Band bottom of a tetragonal array of antidots with space group P4/mmm

A particle in the infinite continuum has H = −∇²/(4π²) + V. The cell is spanned by perpendicular vectors of lengths 1, 1 and 1.25. With centres in fractional coordinates, V = 15 in balls of radius 0.16 centred at (0.3, 0.3, 0.3), (0.3, 0.3, 0.7), (0.3, 0.7, 0.3), (0.3, 0.7, 0.7), (0.7, 0.3, 0.3), (0.7, 0.3, 0.7), (0.7, 0.7, 0.3) and (0.7, 0.7, 0.7); and V = 0 elsewhere. Bound its least energy E₀.

Bounds are rounded outwards (lower ones down, upper ones up), and each term in a sum's upper bound is rounded up. Percentage widths come from the printed numbers.

The balls fill f = 8×(4π/3)×0.16³/1.25 ≈ 0.10981 of the cell. So ⟨V⟩ ≈ 1.647, its variance is σ² ≈ 21.994, and 0 ≤ E₀ ≤ 1.65. Wave vectors are listed in the reciprocal basis, so exp(2πi G·r) is periodic for integers G = (h, j, l), and |G|² = h² + j² + 0.64l². The ground state is periodic, and every wave but the constant has kinetic energy t = |G|² ≥ 0.64. Temple's bound fails, since 0.64 doesn't exceed ⟨V⟩. Capping all those t at 0.64 lowers H to 0.64 + V minus 0.64 times the projector on the constant. So E is a lower bound if 0.64 + V − E is positive, with harmonic mean at least 0.64. At E = 0.06 that mean is 1/(0.10981/15.58 + 0.89019/0.58) ≈ 0.649.

The Fourier coefficients are V(G) = V f F S, where F = 3(sin x − x cos x)/x³ at x = 2π|G| × radius, and S is the mean of exp(−2πi G·r) over the centres. Let w sum |V(G)|² over a set of equivalent G, so that by Parseval the w total σ². Off the constant, H ≥ t, so by the Schur complement any E below 0.64 with Σ w/(t − E) ≤ ⟨V⟩ − E is a lower bound. Try E = −2.12, with F and w calculated from unrounded values:

G | count | t | x | F | S | w | w/(t + 2.12) ≤
(0, 0, 1) | 2 | 0.64 | 0.80 | 0.937 | −0.309 | 0.455 | 0.165
(1, 0, 0) | 4 | 1 | 1.01 | 0.903 | −0.309 | 0.844 | 0.271
(1, 0, 1) | 8 | 1.64 | 1.29 | 0.844 | 0.095 | 0.141 | 0.038
(1, 1, 0) | 4 | 2 | 1.42 | 0.812 | 0.095 | 0.0652 | 0.016
(0, 0, 2) | 2 | 2.56 | 1.61 | 0.764 | −0.809 | 2.0732401 | 0.444
(1, 1, 1) | 8 | 2.64 | 1.63 | 0.757 | −0.030 | 0.0108 | 0.003
(1, 0, 2) | 8 | 3.56 | 1.90 | 0.683 | 0.25 | 0.634 | 0.112
(2, 0, 0) | 4 | 4 | 2.01 | 0.650 | −0.809 | 3.000 | 0.491

The remaining 14.77, or 67% of σ², has t ≥ 4.56 and adds at most 2.212. The total, 3.752, is under ⟨V⟩ − E ≥ 3.767, so E₀ ≥ −2.12, which is worse than 0.06, and even than min V.

Now keep all waves below t = Λ, and write [g] for a function's matrix in them. Schur's bound subtracts ([V²] − [V]²)/(Λ − E) from [V]. Capping the kinetic energy at Λ replaces [V] by [1/(Λ + V − E)]⁻¹ − Λ + E, since a positive g is at least [1/g]⁻¹. Either way, E is a lower bound if t plus that matrix has no eigenvalue below E.

waves | Λ | Ritz (upper) | Schur | capped | width/(⟨V⟩ − E₀) | time
1 | 0.640 | 1.65 | −3.58 | 0.06 | 126% | 4 ms
19 | 2.56 | 0.67 | −2.99 | 0.21 | 37% | 4 ms
41 | 4.56 | 0.45 | −1.76 | 0.28 | 13% | 10 ms
139 | 9.64 | 0.402 | 0.257 | 0.341 | 4.8% | 27 ms
399 | 18.2 | 0.394 | 0.333 | 0.360 | 2.7% | 0.2 s
1011 | 33.4 | 0.387 | 0.367 | 0.371 | 1.3% | 2.3 s

So 0.371 ≤ E₀ ≤ 0.387. The table's percentages take ⟨V⟩ − E₀ as 1.26. From 139 waves on, the width falls about as Λ^−1.1. The Ritz state has kinetic energy 0.29, and 0.63% of its weight in the balls, which fill 11%.

Second-order perturbation theory has Σw/t ≈ 0.711 + 0.844 + 0.086 + 0.033 + 0.810 + 0.004 + 0.178 + 0.750, plus at most 3.240. Its energy, in [−5.01, −1.76], is provably too low.

At other strengths:

V scaled by | ⟨V⟩ | capped, one wave | E₀ from 399 waves
−1 | −1.65 | −14.44 | [−9.50, −8.91]
0.25 | 0.41 | 0.06 | [0.223, 0.231]
1 | 1.65 | 0.06 | [0.360, 0.394]
4 | 6.59 | 0.06 | [0.427, 0.519]